BC₃²²⁺ as a T: a lower bound from the local energy, built term by term

An electron moves around these fixed nuclei, with positions (x, y, z) in bohr:
  1: charge 5 at (−0.168, 0, 0)
  2: charge 6 at (0.432, 0, 0)
  3: charge 6 at (−0.168, 0.6, 0)
  4: charge 6 at (−0.168, −0.6, 0)
E is the ground-state energy. In atomic units, without the constant repulsion between the nuclei, H = −∇²/2 + V, where V is the sum over the nuclei of −(charge)/(distance from the nucleus). Write Δ for ∇².
A variational calculation with many Gaussians gives E ≈ −44.57 (computed). The task is to prove a lower bound without a basis set.

Terms that are alike share a coefficient, and are written as sums:
  Σ is over all the nuclei
  Σ_A is over nucleus 1
  Σ_B is over nucleus 2
  Σ_C is over nuclei 3 and 4
  Σ_K is over the pair (1, 2), 0.60 apart
  Σ_L is over the pairs (1, 3) and (1, 4), 0.60 apart
  Σ_M is over the pairs (2, 3) and (2, 4), 0.85 apart
Inside a sum, a is the electron's distance from the first nucleus and b from the second. So |∇a| = 1 and Δa = 2/a, and c = ∇a·∇b is the cosine of the angle between the directions to the two nuclei. Also r² = x² + y² + z².

The local energy of φ = exp(−S) is
  W = Hφ/φ = V + ΔS/2 − |∇S|²/2.
For any state ψ, integration by parts gives ⟨ψ|H − W|ψ⟩ = ∫|∇ψ − ψ∇φ/φ|²/2 ≥ 0, so E ≥ inf W (Barta's inequality). Here S must be finite inside the region. It may have cusps, but no kink across a surface, which would add a delta function to W. W is concave in the coefficients of S, so optimizing them is a convex problem with one constraint for each configuration, and only a few constraints are active. Adding a multiple of f to S changes W at the rate Δf/2 − ∇S·∇f. It can raise the best bound by at most its coefficient times the sum of these rates, weighted by the active constraints' Lagrange multipliers. Limits are for ε → 0⁺. Where W diverges, the constraint is that its leading coefficient is not negative, and the rates are those of that coefficient. The rates use the printed coefficients. Multipliers and optimized values are only computed. The multipliers add up to 1, apart from those where W diverges, and negligible ones are left out. “Proved” means that W ≥ the bound was verified for all configurations by interval arithmetic on boxes, with 1/r as a coordinate far away, and with each pole bounded through its coefficient. Proved bounds are rounded down, and the gaps and their percentages come from the bounds and E as printed.

Start with S = α Σ_A(a) + β Σ_B(a) + γ Σ_C(a), a product of orbitals on all the nuclei. W's poles at the nuclei must not be negative, so α ≥ 5, β ≥ 6 and γ ≥ 6. But far away all the ∇a are parallel, so |∇S|² tends to at least 529, and the best bound is only −529/2. S needs each cusp only near its own nucleus.

Each new term comes from a scan of simple ones, with additive constants sized from the variational calculation. Every candidate in turn is added, with all the coefficients roughly optimized, and one is picked by how close its bound comes to the computed E, with a penalty for a long formula. The other candidates shown are sampled afterwards, favouring those that gain, but leaving out any that beat it or nearly tie. Pairs of the candidates shown are tried too, though some may be skipped. A pair is kept only if it looks clearly better than those tried that include the term picked and have no tiny coefficient. The search also tries dropping a term that it added earlier. These tries are reported only when they are adopted.

Round 1. About 320 candidates are tried for a term δf, including these:
  f = Σ_L((a − b)²), Δf = Σ_L(12 − 4a/b − 4b/a − 4c).
  f = Σ_M((a − b)²/(a + b)²), Δf = Σ_M(4(a − b)/(a(a + b)²) − 4(a − b)/(b(a + b)²) + 4(1 − c)/(a + b)² − 4(a − b)²/(a(a + b)³) − 4(a − b)²/(b(a + b)³) + 12(1 + c)(a − b)²/(a + b)⁴).
  f = ln(Σ(exp(−5a))), for which, with m for the sum, ∇m = Σ((−5 exp(−5a))∇a), Δm = Σ((25 − 10/a) exp(−5a)) and Δf = Δm/m − |∇m|²/m².
  f = Σ_K((a − b)⁴), Δf = Σ_K(8(a − b)³/a − 8(a − b)³/b + 24(1 − c)(a − b)²).
  f = Σ_M(ab/(0.3 + a + b)), Δf = Σ_M(2a/(b(0.3 + a + b)) + 2b/(a(0.3 + a + b)) + 2c/(0.3 + a + b) − 2a(2 + c)/(0.3 + a + b)² − 2b(2 + c)/(0.3 + a + b)² + 4ab(1 + c)/(0.3 + a + b)³).
With all the coefficients optimized again:
  f | best δ | bound
  Σ_L((a − b)²) | −2.4 | −88.3
  Σ_M((a − b)²/(a + b)²) | −2.1 | −69.7
  ln(Σ(exp(−5a))) | −1.2 | −46.7
  Σ_K((a − b)⁴) | −6.6 | −104.3
  Σ_M(ab/(0.3 + a + b)) | 14 | −63.9
Keep ln(Σ(exp(−5a))), so that S = α Σ_A(a) + β Σ_B(a) + γ Σ_C(a) + δ ln(Σ(exp(−5a))).
With δ = −1.15, γ = 0.65, β = 0.7 and α = 0.1, E ≥ −46.9 is proved, which leaves a gap of 2.3 to the computed E.
At the optimum, the active constraints are:
  (1) (0.07, 0, 0.17), 0.29 from nucleus 1: multiplier 0.6
  (2) (−0.32, 0, 0), 0.15 from nucleus 1: multiplier 0.33
  (3) (0.486, 0, 0), 0.054 from nucleus 2: multiplier 0.05
  (4) (−0.19, 0.65, 0), 0.055 from nucleus 3: multiplier 0.02

Round 2. About 320 candidates are tried for a term ηf, including these:
  f = ln(5 Σ_A(exp(−3a)) + Σ_B(exp(−3a)) + Σ_C(exp(−3a))).
  f = ln(10 Σ_A(exp(−6a)) + Σ_B(exp(−6a)) + Σ_C(exp(−6a))).
  f = Σ_L(ln(a² + b²)), Δf = Σ_L(12/(a² + b²) − 4a²/(a² + b²)² − 4b²/(a² + b²)² − 8abc/(a² + b²)²).
  f = ln(30 Σ_A(exp(−8a)) + Σ_B(exp(−8a)) + Σ_C(exp(−8a))).
With all the coefficients optimized again:
  f | rates at (1), (2), (3), (4) | weighted sum | best η | bound
  ln(5 Σ_A(exp(−3a)) + Σ_B(exp(−3a)) + Σ_C(exp(−3a))) | −0.21, −0.048, −8.0, −7.8 | −0.70 | −1.4 | −46.05
  ln(10 Σ_A(exp(−6a)) + Σ_B(exp(−6a)) + Σ_C(exp(−6a))) | −0.63, −1.9, −44, −41 | −4.0 | −0.30 | −45.80
  Σ_L(ln(a² + b²)) | −0.17, 0.033, −28, −28 | −2.1 | −0.027 | −46.74
  ln(30 Σ_A(exp(−8a)) + Σ_B(exp(−8a)) + Σ_C(exp(−8a))) | −2.8, −3.0, −61, −57 | −6.9 | −0.15 | −45.87
Keep ln(10 Σ_A(exp(−6a)) + Σ_B(exp(−6a)) + Σ_C(exp(−6a))), so that S = α Σ_A(a) + β Σ_B(a) + γ Σ_C(a) + δ ln(Σ(exp(−5a))) + η ln(10 Σ_A(exp(−6a)) + Σ_B(exp(−6a)) + Σ_C(exp(−6a))).
With η = −0.3, δ = −0.86, γ = 0.8, β = 0.7 and α = −0.5, E ≥ −45.85 is proved, which leaves a gap of 1.3.

Round 3. About 300 candidates are tried for a term ζf, including these:
  f = ln(Σ_A(exp(−5a)) + 2 Σ_B(exp(−5a)) + Σ_C(exp(−5a))).
  f = ln(Σ_A(exp(−5a)) + 0.03 Σ_B(exp(−5a)) + Σ_C(exp(−5a))).
  f = Σ_M(ln(a + b)), Δf = Σ_M(2/(a(a + b)) + 2/(b(a + b)) − 2(1 + c)/(a + b)²).
  f = z²/(0.05 + r²)², Δf = 2/(0.05 + r²)² − 28z²/(0.05 + r²)³ + 24r²z²/(0.05 + r²)⁴.
With all the coefficients optimized again:
  f | best ζ | bound
  ln(Σ_A(exp(−5a)) + 2 Σ_B(exp(−5a)) + Σ_C(exp(−5a))) | −0.56 | −45.46
  ln(Σ_A(exp(−5a)) + 0.03 Σ_B(exp(−5a)) + Σ_C(exp(−5a))) | 0.014 | −45.79
  Σ_M(ln(a + b)) | −0.062 | −45.77
  z²/(0.05 + r²)² | no gain (meaning under about 1% of what is left to gain)
Keep ln(Σ_A(exp(−5a)) + 2 Σ_B(exp(−5a)) + Σ_C(exp(−5a))), so that S = α Σ_A(a) + β Σ_B(a) + γ Σ_C(a) + δ ln(Σ(exp(−5a))) + η ln(10 Σ_A(exp(−6a)) + Σ_B(exp(−6a)) + Σ_C(exp(−6a))) + ζ ln(Σ_A(exp(−5a)) + 2 Σ_B(exp(−5a)) + Σ_C(exp(−5a))).
With ζ = −0.6, η = −0.4, δ = −0.17, γ = 0.83, β = 0.56 and α = −0.6, E ≥ −45.5 is proved, which leaves a gap of 0.93.

So far, S = −0.6 Σ_A(a) + 0.56 Σ_B(a) + 0.83 Σ_C(a) − 0.17 ln(Σ(exp(−5a))) − 0.4 ln(10 Σ_A(exp(−6a)) + Σ_B(exp(−6a)) + Σ_C(exp(−6a))) − 0.6 ln(Σ_A(exp(−5a)) + 2 Σ_B(exp(−5a)) + Σ_C(exp(−5a)))
gives E ≥ −45.5. The gap is 2.1% of the binding energy, −E.

The search went further. Those steps are left out, as each gained little or was not proved, but they did lead to a better bound. The best one proved is E ≥ −45.43, which leaves a gap of 0.86, and comes from
  S = −0.62 Σ_A(a) + 0.48 Σ_B(a) + 0.87 Σ_C(a) − 0.42 ln(10 Σ_A(exp(−6a)) + Σ_B(exp(−6a)) + Σ_C(exp(−6a))) − 0.76 ln(Σ_A(exp(−5a)) + 2 Σ_B(exp(−5a)) + Σ_C(exp(−5a))) + 0.003x²/(0.05 + r²)².